LiH₃⁵⁺ as a square, lowest π state: a lower bound from the local energy, built term by term

An electron moves around these fixed nuclei, with positions (x, y, z) in bohr:
  1: charge 3 at (0.08, 0.08, 0)
  2: charge 1 at (−1.12, 0.08, 0)
  3: charge 1 at (−1.12, −1.12, 0)
  4: charge 1 at (0.08, −1.12, 0)
E is the lowest level that is odd in z. In atomic units, without the constant repulsion between the nuclei, H = −∇²/2 + V, where V is the sum over the nuclei of −(charge)/(distance from the nucleus). The lowest such state is χ = z times a positive function, as it has no nodes beyond those that its symmetry forces. Since ∇²χ = 0, ∇²(χf) = χΔf, where Δf = ∇²f + 2∇χ·∇f/χ.
A variational calculation with many Gaussians gives E ≈ −2.9578 (computed). The task is to prove a lower bound without a basis set.

Terms that are alike share a coefficient, and are written as sums:
  Σ is over all the nuclei
  Σ_A is over nucleus 1
  Σ_B is over nuclei 2 and 4
  Σ_C is over nucleus 3
  Σ_K is over the pairs (1, 2) and (1, 4), 1.2 apart
  Σ_L is over the pairs (2, 3) and (4, 3), 1.2 apart
  Σ_M is over the pair (1, 3), 1.7 apart
  Σ_N is over the pair (2, 4), 1.7 apart
  Σ_T is over the triples (1, 2, 3) and (1, 4, 3)
  Σ_U is over the triple (1, 2, 4)
Inside a sum, a, b and d are the electron's distances from the first, second and third nucleus. So |∇a| = 1 and Δa = 4/a, and c = ∇a·∇b is the cosine of the angle between the directions to the two nuclei. Also r² = x² + y² + z².

The local energy of φ = χ exp(−S) is
  W = Hφ/φ = V + ΔS/2 − |∇S|²/2.
For any state ψ of this symmetry, integration by parts gives ⟨ψ|H − W|ψ⟩ = ∫|∇ψ − ψ∇φ/φ|²/2 ≥ 0, so E ≥ inf W (Barta's inequality). Here S must be finite inside the region. It may have cusps, but no kink across a surface, which would add a delta function to W. W is concave in the coefficients of S, so optimizing them is a convex problem with one constraint for each configuration, and only a few constraints are active. Adding a multiple of f to S changes W at the rate Δf/2 − ∇S·∇f. It can raise the best bound by at most its coefficient times the sum of these rates, weighted by the active constraints' Lagrange multipliers. Limits are for ε → 0⁺. Where W diverges, the constraint is that its leading coefficient is not negative, and the rates are those of that coefficient. The rates use the printed coefficients. Multipliers and optimized values are only computed. The multipliers add up to 1, apart from those where W diverges, and negligible ones are left out. “Proved” means that W ≥ the bound was verified for all configurations by interval arithmetic on boxes, with 1/r as a coordinate far away, and with each pole bounded through its coefficient. Proved bounds are rounded down, and the gaps and their percentages come from the bounds and E as printed.

Start with S = α Σ_A(a) + β Σ_B(a) + γ Σ_C(a), a product of orbitals on all the nuclei. W's poles at the nuclei must not be negative, so α ≥ 3/2, β ≥ 1/2 and γ ≥ 1/2. But far away all the ∇a are parallel, so |∇S|² tends to at least 9, and the best bound is only −9/2. S needs each cusp only near its own nucleus.

Each new term comes from a scan of simple ones, with additive constants sized from the variational calculation. Every candidate in turn is added, with all the coefficients roughly optimized, and one is picked by how close its bound comes to the computed E, with a penalty for a long formula. The other candidates shown are sampled afterwards, favouring those that gain, but leaving out any that beat it or nearly tie. Pairs of the candidates shown are tried too, though some may be skipped. A pair is kept only if it looks clearly better than those tried that include the term picked and have no tiny coefficient. The search also tries dropping a term that it added earlier, or changing any additive constant in it. These tries are reported only when they are adopted.

Round 1. About 310 candidates are tried for a term δf, including these:
  f = Σ_M(ln(a² + b²)), Δf = Σ_M(20/(a² + b²) − 4a²/(a² + b²)² − 4b²/(a² + b²)² − 8abc/(a² + b²)²).
  f = 1/Σ(1/(2 + a)), for which, with m for the sum, ∇m = Σ((−1/(2 + a)²)∇a), Δm = Σ(2/(2 + a)³ − 4/(a(2 + a)²)) and Δf = 2|∇m|²/m³ − Δm/m².
  f = ln(5 Σ_A(exp(−0.8a)) + Σ_B(exp(−0.8a)) + Σ_C(exp(−0.8a))).
  f = 1/Σ(1/(5 + a)), for which, with m for the sum, ∇m = Σ((−1/(5 + a)²)∇a), Δm = Σ(2/(5 + a)³ − 4/(a(5 + a)²)) and Δf = 2|∇m|²/m³ − Δm/m².
  f = Σ_U(ln(a² + b² + d²)).
With all the coefficients optimized again:
  f | best δ | bound
  Σ_M(ln(a² + b²)) | no gain (meaning under about 1% of what is left to gain)
  1/Σ(1/(2 + a)) | 6.5 | −3.05
  ln(5 Σ_A(exp(−0.8a)) + Σ_B(exp(−0.8a)) + Σ_C(exp(−0.8a))) | −1.8 | −3.02
  1/Σ(1/(5 + a)) | 12 | −3.04
  Σ_U(ln(a² + b² + d²)) | no gain
Keep ln(5 Σ_A(exp(−0.8a)) + Σ_B(exp(−0.8a)) + Σ_C(exp(−0.8a))), so that S = α Σ_A(a) + β Σ_B(a) + γ Σ_C(a) + δ ln(5 Σ_A(exp(−0.8a)) + Σ_B(exp(−0.8a)) + Σ_C(exp(−0.8a))).
With δ = −1.85, γ = 0.11, β = 0.13 and α = 0.36, E ≥ −3.018 is proved, which leaves a gap of 0.060 to the computed E.
At the optimum, the active constraints are:
  (1) (−0.08, −0.8, 0.97), 1.0 from nucleus 4: multiplier 0.79
  (2) (0.56, 0.56, 0), 0.68 from nucleus 1: multiplier 0.21

Round 2. About 270 candidates are tried for a term ηf, including these:
  f = Σ_K(ln(a + b)), Δf = Σ_K(4/(a(a + b)) + 4/(b(a + b)) − 2(1 + c)/(a + b)²).
  f = Σ_K(b/(3 + a)), Δf = Σ_K(4/(b(3 + a)) − 4b/(a(3 + a)²) − 2c/(3 + a)² + 2b/(3 + a)³).
  f = Σ_M(1/(3 + ab)), Δf = Σ_M(−4a/(b(3 + ab)²) − 4b/(a(3 + ab)²) − 2c/(3 + ab)² + 2a²/(3 + ab)³ + 2b²/(3 + ab)³ + 4abc/(3 + ab)³).
  f = Σ_L(a/(3 + b)), Δf = Σ_L(4/(a(3 + b)) − 4a/(b(3 + b)²) − 2c/(3 + b)² + 2a/(3 + b)³).
  f = Σ_M(1/(1 + ab)), Δf = Σ_M(−4a/(b(1 + ab)²) − 4b/(a(1 + ab)²) − 2c/(1 + ab)² + 2a²/(1 + ab)³ + 2b²/(1 + ab)³ + 4abc/(1 + ab)³).
With all the coefficients optimized again:
  f | rates at (1), (2) | weighted sum | best η | bound
  Σ_K(ln(a + b)) | −0.44, −0.59 | −0.47 | −0.076 | −2.982
  Σ_K(b/(3 + a)) | 0.093, −0.66 | −0.065 | −0.69 | −2.978
  Σ_M(1/(3 + ab)) | 0.024, 0.0011 | 0.019 | 0.98 | −3.005
  Σ_L(a/(3 + b)) | 0.0049, −0.15 | −0.028 | −0.47 | −3.007
  Σ_M(1/(1 + ab)) | 0.15, 0.23 | 0.17 | 0.056 | −3.007
Keep Σ_K(b/(3 + a)), so that S = α Σ_A(a) + β Σ_B(a) + γ Σ_C(a) + δ ln(5 Σ_A(exp(−0.8a)) + Σ_B(exp(−0.8a)) + Σ_C(exp(−0.8a))) + η Σ_K(b/(3 + a)).
With η = −0.7, δ = −1.6, γ = 0.107, β = 0.337 and α = 0.348, E ≥ −2.979 is proved, which leaves a gap of 0.021.
At the optimum, the active constraints are:
  (1) (−0.3, −0.3, 0.8), 0.96 from nucleus 1: multiplier 0.55
  (2) (0.9, 0.9, 0), 1.2 from nucleus 1: multiplier 0.3
  (3) (−1.34, 0.7, 0), 0.66 from nucleus 2: multiplier 0.1
  (4) (−1.55, −1.55, 0), 0.61 from nucleus 3: multiplier 0.05

Round 3. About 270 candidates are tried for a term ζf, including these:
  f = Σ_M(a/(3 + b)), Δf = Σ_M(4/(a(3 + b)) − 4a/(b(3 + b)²) − 2c/(3 + b)² + 2a/(3 + b)³).
  f = √(1 + r²), Δf = 5/√(1 + r²) − r²/((1 + r²)√(1 + r²)).
  f = Σ_M((a − b)²), Δf = Σ_M(20 − 8a/b − 8b/a − 4c).
  f = ln(Σ_A(exp(−2a)) + Σ_B(exp(−2a)) + 0.03 Σ_C(exp(−2a))).
  f = Σ_M(a/(1 + b)), Δf = Σ_M(4/(a(1 + b)) − 4a/(b(1 + b)²) − 2c/(1 + b)² + 2a/(1 + b)³).
With all the coefficients optimized again:
  f | rates at (1), (2), (3), (4) | weighted sum | best ζ | bound
  Σ_M(a/(3 + b)) | 0.083, −0.055, −0.10, −0.58 | −0.0099 | −0.19 | −2.9774
  √(1 + r²) | 0.59, −0.38, −0.43, −1.1 | 0.11 | 0.11 | −2.9687
  Σ_M((a − b)²) | 2.26, −3.48, 1.07, −8.22 | −0.11 | no gain
  ln(Σ_A(exp(−2a)) + Σ_B(exp(−2a)) + 0.03 Σ_C(exp(−2a))) | −0.30, 1.3, −1.7, 1.5 | 0.13 | 0.032 | −2.9756
  Σ_M(a/(1 + b)) | 0.14, −0.055, −0.12, −1.7 | −0.037 | −0.024 | −2.9780
Keep √(1 + r²), so that S = α Σ_A(a) + β Σ_B(a) + γ Σ_C(a) + δ ln(5 Σ_A(exp(−0.8a)) + Σ_B(exp(−0.8a)) + Σ_C(exp(−0.8a))) + η Σ_K(b/(3 + a)) + ζ√(1 + r²).
With ζ = 0.11, η = −0.59, δ = −1.7, γ = 0.094, β = 0.303 and α = 0.226, E ≥ −2.9693 is proved, which leaves a gap of 0.012.
At the optimum, the active constraints are:
  (1) (−0.29, −0.29, 0.84), 0.99 from nucleus 1: multiplier 0.47
  (2) (−1.9, 0.7, 0), 1.0 from nucleus 2: multiplier 0.37
  (3) (0, 0, 0.5), 0.51 from nucleus 1: multiplier 0.1
  (4) (1.3, 1.3, 0), 1.7 from nucleus 1: multiplier 0.05
  (5) (0.4, 0.4, 0), 0.45 from nucleus 1: multiplier 0.01

Round 4. About 250 candidates are tried for a term κf, including these:
  f = ln(Σ(1/(5 + a²))), for which, with m for the sum, ∇m = Σ((−2a/(5 + a²)²)∇a), Δm = Σ(8a²/(5 + a²)³ − 10/(5 + a²)²) and Δf = Δm/m − |∇m|²/m².
  f = Σ_A(1/(1 + a²)), Δf = Σ_A(8a²/(1 + a²)³ − 10/(1 + a²)²).
  f = Σ_B(1/(0.3 + a²)), Δf = Σ_B(8a²/(0.3 + a²)³ − 10/(0.3 + a²)²).
  f = z²/(3 + r²), Δf = 6/(3 + r²) − 18z²/(3 + r²)² + 8r²z²/(3 + r²)³.
  f = Σ_A(1/(3 + a²)), Δf = Σ_A(8a²/(3 + a²)³ − 10/(3 + a²)²).
With all the coefficients optimized again:
  f | rates at (1), (2), (3), (4), (5) | weighted sum | best κ | bound
  ln(Σ(1/(5 + a²))) | −0.26, 0.28, −0.41, 0.58, −0.019 | −0.031 | −0.24 | −2.9645
  Σ_A(1/(1 + a²)) | 0.038, 0.24, −1.6, 0.36, −1.7 | −0.052 | −0.0045 | −2.9686
  Σ_B(1/(0.3 + a²)) | 0.55, 1.6, 0.15, 0.36, 1.1 | 0.89 | 0.0041 | −2.9656
  z²/(3 + r²) | −0.19, 0.42, 0.25, 0.47, 0.90 | 0.12 | 0.011 | −2.9680
  Σ_A(1/(3 + a²)) | −0.0533, 0.113, −0.287, 0.133, −0.279 | −0.0081 | no gain
Keep ln(Σ(1/(5 + a²))), so that S = α Σ_A(a) + β Σ_B(a) + γ Σ_C(a) + δ ln(5 Σ_A(exp(−0.8a)) + Σ_B(exp(−0.8a)) + Σ_C(exp(−0.8a))) + η Σ_K(b/(3 + a)) + ζ√(1 + r²) + κ ln(Σ(1/(5 + a²))).
With κ = −0.24, ζ = 0.07, η = −0.55, δ = −1.657, γ = 0.074, β = 0.272 and α = 0.2644, E ≥ −2.9648 is proved, which leaves a gap of 0.0070.
At the optimum, the active constraints are:
  (1) (−0.34, −0.34, 0.7), 0.92 from nucleus 1: multiplier 0.366
  (2) (−0.53, −0.53, 1.25), 1.5 from nuclei 1, 2, 3 and 4: multiplier 0.27
  (3) (1.3, 1.3, 0), 1.7 from nucleus 1: multiplier 0.24
  (4) (−1.3, 0.5, 0), 0.46 from nucleus 2: multiplier 0.07
  (5) (0.3, 0.3, 0), 0.31 from nucleus 1: multiplier 0.05
  (6) (−1.4, −1.4, 0), 0.40 from nucleus 3: multiplier 0.004

Round 5. About 240 candidates are tried for a term νf, including these:
  f = xy/√(0.3 + r²), Δf = 3r²xy/((0.3 + r²)²√(0.3 + r²)) − 9xy/((0.3 + r²)√(0.3 + r²)).
  f = ln(Σ_A(exp(−1.2a)) + 30 Σ_B(exp(−1.2a)) + Σ_C(exp(−1.2a))).
  f = Σ_M(1/(1 + ab)).
  f = Σ_T(1/(a + b + d)).
  f = Σ_M(1/(3 + ab)).
  f = Σ_N(ln(3 + (a − b)²)), Δf = Σ_N(8(a − b)/(a(3 + (a − b)²)) − 8(a − b)/(b(3 + (a − b)²)) + 4(1 − c)/(3 + (a − b)²) + 8(a − b)²(c − 1)/(3 + (a − b)²)²).
One more from the sample is left out, because its weighted sum of rates is unreliable.
With all the coefficients optimized again:
  f | rates at (1), (2), (3), (4), (5), (6) | weighted sum | best ν | bound
  xy/√(0.3 + r²) | −0.48, −0.31, −1.9, 1.7, −2.1, −1.8 | −0.71 | −0.0025 | −2.9634
  ln(Σ_A(exp(−1.2a)) + 30 Σ_B(exp(−1.2a)) + Σ_C(exp(−1.2a))) | −0.74, 0.45, 1.7, −2.6, 0.21, 0.44 | 0.089 | 0.025 | −2.9631
  Σ_M(1/(1 + ab)) | −0.17, 0.19, 0.20, 0.22, −2.3, −1.0 | −0.067 | −0.0085 | −2.9644
  Σ_T(1/(a + b + d)) | −0.268, 0.194, 0.170, 0.103, −0.128, 0.0752 | −0.0038 | no gain
  Σ_M(1/(3 + ab)) | −0.075, 0.049, 0.11, 0.062, −0.61, −0.35 | −0.015 | −0.038 | −2.9644
  Σ_N(ln(3 + (a − b)²)) | 0.75, 0.42, 0.13, −2.1, 0.46, 0.42 | 0.30 | 0.0092 | −2.9633
Keep ln(Σ_A(exp(−1.2a)) + 30 Σ_B(exp(−1.2a)) + Σ_C(exp(−1.2a))), so that S = α Σ_A(a) + β Σ_B(a) + γ Σ_C(a) + δ ln(5 Σ_A(exp(−0.8a)) + Σ_B(exp(−0.8a)) + Σ_C(exp(−0.8a))) + η Σ_K(b/(3 + a)) + ζ√(1 + r²) + κ ln(Σ(1/(5 + a²))) + ν ln(Σ_A(exp(−1.2a)) + 30 Σ_B(exp(−1.2a)) + Σ_C(exp(−1.2a))).
With ν = 0.024, κ = −0.23, ζ = 0.06, η = −0.557, δ = −1.71, γ = 0.0582, β = 0.298 and α = 0.2301, E ≥ −2.9633 is proved, which leaves a gap of 0.0055.
At the optimum, the active constraints are:
  (1) (−0.5, −0.5, 1.38), 1.6 from nuclei 1, 2, 3 and 4: multiplier 0.46
  (2) (0.12, −0.41, 0.55), 0.74 from nucleus 1: multiplier 0.3
  (3) (−1.21, 0.77, 0), 0.70 from nucleus 2: multiplier 0.1
  (4) (1.3, 1.3, 0), 1.7 from nucleus 1: multiplier 0.1
  (5) (0.3, 0.3, 0), 0.31 from nucleus 1: multiplier 0.03
  (6) (−1.3, −1.3, 0), 0.25 from nucleus 3: multiplier 0.01

Round 6. About 200 candidates are tried for a term τf, including these:
  f = xy/(0.3 + r²), Δf = 8r²xy/(0.3 + r²)³ − 18xy/(0.3 + r²)².
  f = x²y²/(3 + r²)³, Δf = 2x²/(3 + r²)³ + 2y²/(3 + r²)³ − 78x²y²/(3 + r²)⁴ + 48r²x²y²/(3 + r²)⁵.
  f = ln(Σ(a)), for which, with m for the sum, ∇m = Σ((1)∇a), Δm = Σ(4/a) and Δf = Δm/m − |∇m|²/m².
  f = Σ_L(a/(0.3 + b)), Δf = Σ_L(4/(a(0.3 + b)) − 4a/(b(0.3 + b)²) − 2c/(0.3 + b)² + 2a/(0.3 + b)³).
  f = Σ_B(ln(0.3 + a²)), Δf = Σ_B(10/(0.3 + a²) − 4a²/(0.3 + a²)²).
One more from the sample is left out, because its weighted sum of rates is unreliable.
With all the coefficients optimized again:
  f | rates at (1), (2), (3), (4), (5), (6) | weighted sum | best τ | bound
  xy/(0.3 + r²) | −0.11, 0.70, 1.2, −0.76, −4.1, −0.75 | 0.073 | no gain
  x²y²/(3 + r²)³ | 0.0013, 0.0032, −0.042, −0.043, −0.0018, −0.042 | −0.0074 | −0.032 | −2.9629
  ln(Σ(a)) | −0.37, 0.70, −0.30, −0.59, 0.30, 0.64 | −0.034 | −0.017 | −2.9627
  Σ_L(a/(0.3 + b)) | −0.23, 0.64, 0.26, −0.13, 0.27, −42 | −0.31 | −0.0076 | −2.9617
  Σ_B(ln(0.3 + a²)) | −1.37, 2.59, 0.808, −2.22, −1.25, −1.08 | −0.043 | −0.0032 | −2.9630
Keep Σ_L(a/(0.3 + b)), so that S = α Σ_A(a) + β Σ_B(a) + γ Σ_C(a) + δ ln(5 Σ_A(exp(−0.8a)) + Σ_B(exp(−0.8a)) + Σ_C(exp(−0.8a))) + η Σ_K(b/(3 + a)) + ζ√(1 + r²) + κ ln(Σ(1/(5 + a²))) + ν ln(Σ_A(exp(−1.2a)) + 30 Σ_B(exp(−1.2a)) + Σ_C(exp(−1.2a))) + τ Σ_L(a/(0.3 + b)).
With τ = −0.008, ν = 0.04, κ = −0.3, ζ = 0.017, η = −0.565, δ = −1.681, γ = 0.0302, β = 0.325 and α = 0.2567, E ≥ −2.9619 is proved, which leaves a gap of 0.0041.

In all, S = 0.2567 Σ_A(a) + 0.325 Σ_B(a) + 0.0302 Σ_C(a) − 1.681 ln(5 Σ_A(exp(−0.8a)) + Σ_B(exp(−0.8a)) + Σ_C(exp(−0.8a))) − 0.565 Σ_K(b/(3 + a)) + 0.017√(1 + r²) − 0.3 ln(Σ(1/(5 + a²))) + 0.04 ln(Σ_A(exp(−1.2a)) + 30 Σ_B(exp(−1.2a)) + Σ_C(exp(−1.2a))) − 0.008 Σ_L(a/(0.3 + b))
gives E ≥ −2.9619. The gap is 0.14% of the binding energy, −E.